An off-centre donor in a parabolic dot and a magnetic field

The confinement has ω_x = 1, ω_y = 1 and ω_z = 4, and B = 1 lies along z. In effective atomic units and without spin, H = ½(p + A)² + ½(x − 1)² + ½y² + 8z² − 1/r, with A = (−½y, ½x, 0). Enclose E, the lowest level with even parity under z → −z, in the 3D continuum.

Bounds, including intermediate ones, are rounded outwards (lower ones down, upper ones up). Gaps and percentages come from the printed numbers.

Expanded, H = H₀ − 1/r with H₀ = ½p² + 0.625ρ² + 8z² − x + ½L_z + 0.5, where ρ² = x² + y². Its normal modes have Ω⁴ − 3Ω² + 1 = 0, or Ω = 0.6180 and 1.618; Ω = 4 along z. So its spectrum in the sector starts at E₀ ≈ 3.118.

By the diamagnetic inequality, 0.235(p + A)² − 1/r ≥ −0.5/0.47. The rest of H is at least 2.230, so E ≥ 1.166. Giving 0.215p² to the attraction puts its level n = 1 at −0.5/0.43. Then H₀ − 0.215p² has Ω⁴ − 1.925Ω² + 0.2139 = 0, or Ω = 0.3441 and 1.344; Ω = 3.020 along z; and a classical minimum of −43/370, so it's at least 2.237. Together, E ≥ 1.074. From above, the trial function e^(−λr) with nℓ, m = 1s, 0 has ⟨H⟩ = 0.5λ² − λ + 0.5 + 9.25/λ², and λ = 2.4 gives E ≤ 2.586.

To prove E ≥ ε, show that H − ε has no negative eigenvalue. For a share t of the kinetic energy, write H − ε = [t(p² + λ²)/2 − 1/r] + W. The bracket is diagonal in the Sturmians, which are Coulomb functions with the common exponent λ and ⟨1/r⟩ = 1. Its entries are tλn − 1, with n = radial nodes + ℓ + 1, so only the first few are negative. If W ≥ 0, then W ≥ WP(PWP)⁻¹PW for any projector P (Aronszajn), and with P on a few Sturmians that leaves a finite matrix. For one function φ, with w = ⟨s, Wφ⟩ on each Sturmian s, the determinant changes sign, so that one negative eigenvalue is lifted, if ⟨φ, Wφ⟩ + Σw²/(tλn − 1) < 0. Sturmians left out of a table have w = 0.

Take t = 0.25, λ = 3 and ε = 1.52. Then H₀ − 0.125p² has Ω⁴ − 2.375Ω² + 121/256 = 0, or Ω = 0.46825 and 1.4682; Ω = 3.4641 along z; and a classical minimum of −1/22, so it's at least 2.6548. That is at least ε + tλ²/2 = 2.645, so W ≥ 0. For the single Sturmian φ with nℓ, m = 1s, 0, which L_z annihilates,
  Wφ = [2.25/r − 5.52 + 0.625ρ² + 8z² − x]φ.
The table has each operator's element between s and φ at λ = 1. By scaling, w is their sum with the weights −5.52/3 = −1.84, 0.625/3³ ≈ 0.023148, 8/3³ ≈ 0.29630 and −1/3² ≈ −0.11111, plus 2.25 for s = φ.
s (nℓ, m) | overlap | ρ² | z² | x | w | tλn − 1 | w²/(tλn − 1)
1s, 0 | 1 | 2 | 1 | 0 | 0.7526 | −0.25 | −2.266
2s, 0 | −√2/2 | −3√2 | −3√2/2 | 0 | 0.5743 | 0.5 | 0.6596
2p, 1 | 0 | 0 | 0 | −1 | 0.1111 | 0.5 | 0.02469
2p, −1 | 0 | 0 | 0 | 1 | −0.1111 | 0.5 | 0.02469
3s, 0 | 0 | 2√3 | √3 | 0 | 0.5934 | 1.25 | 0.2817
3p, 1 | 0 | 0 | 0 | 1/2 | −0.05556 | 1.25 | 0.0025
3p, −1 | 0 | 0 | 0 | −1/2 | 0.05556 | 1.25 | 0.0025
3d, 0 | 0 | −√6 | √6 | 0 | 0.6691 | 1.25 | 0.3582
4s, 0 | 0 | −1 | −1/2 | 0 | −0.1713 | 2 | 0.01467
4d, 0 | 0 | 1 | −1 | 0 | −0.2732 | 2 | 0.03732
The last column and ⟨φ, Wφ⟩ = 0.7526 add up to −0.11 < 0. That lifts the bracket's only negative entry, so E ≥ 1.52.

Now P takes all Sturmians with n ≤ N. The upper bound is Rayleigh–Ritz's in the same shells, with its own λ, and both are checked in interval arithmetic.
N | functions | λ | t | lower | upper | gap/binding | seconds, given λ
1 | 1 | 2.9 | 0.26 | 1.54 | 2.59 | 0.79 | 0.01
2 | 4 | 4 | 0.154 | 1.59 | 2.29 | 0.53 | 0.02
3 | 10 | 3 | 0.225 | 1.68 | 1.94 | 0.20 | 0.02
5 | 35 | 4 | 0.137 | 1.768 | 1.825 | 0.043 | 0.04
7 | 84 | 4 | 0.136 | 1.7877 | 1.7989 | 0.0085 | 0.09
10 | 220 | 5 | 0.093 | 1.79317 | 1.79412 | 7.2e-4 | 0.2
14 | 560 | 6 | 0.06714 | 1.793760 | 1.793785 | 1.9e-5 | 7
With E₀ ≈ 3.11803399, the binding energy obeys 1.324248 ≤ E₀ − E ≤ 1.324274, and relative gaps use its lower end. The earlier lower bounds fall short of the best upper one by 47% (diamagnetic inequality), 54% (shared kinetic energy) and 21% (one-function projection).

Keeping only the lowest angular momenta, at N = 10 and the same λ, with t searched afresh:
max ℓ | its weight in ψ at N = 14 (uncertified) | lower | upper
0 | 0.8251 | 1.59 | 2.27
1 | 0.0889 | 1.63 | 2.20
2 | 0.0665 | 1.751 | 1.90
3 | 0.0111 | 1.756 | 1.859
4 | 0.0060 | 1.7840 | 1.816

The best Ritz function's moments (uncertified), with the first trial's in brackets, are ⟨1/r⟩ ≈ 1.72 (2.40), ⟨x²⟩ ≈ 0.458 (0.174), ⟨y²⟩ ≈ 0.281 (0.174), ⟨z²⟩ ≈ 0.113 (0.174), ⟨x⟩ ≈ 0.359 (0) and ⟨L_z⟩ ≈ −0.0680 (0).

Other levels, bounded the same way:
sector | level | lower | upper | level − E ≥ | ≤
odd in z | 1 | 6.1736 | 6.1753 | 4.3798 | 4.3816

Varying the offset, which leaves E₀ the same:
offset | binding at least | at most
0.1 | 1.6570 | 1.6571
0.6 | 1.5361 | 1.5362
1 | 1.3242 | 1.3243
1.3 | 1.1125 | 1.1132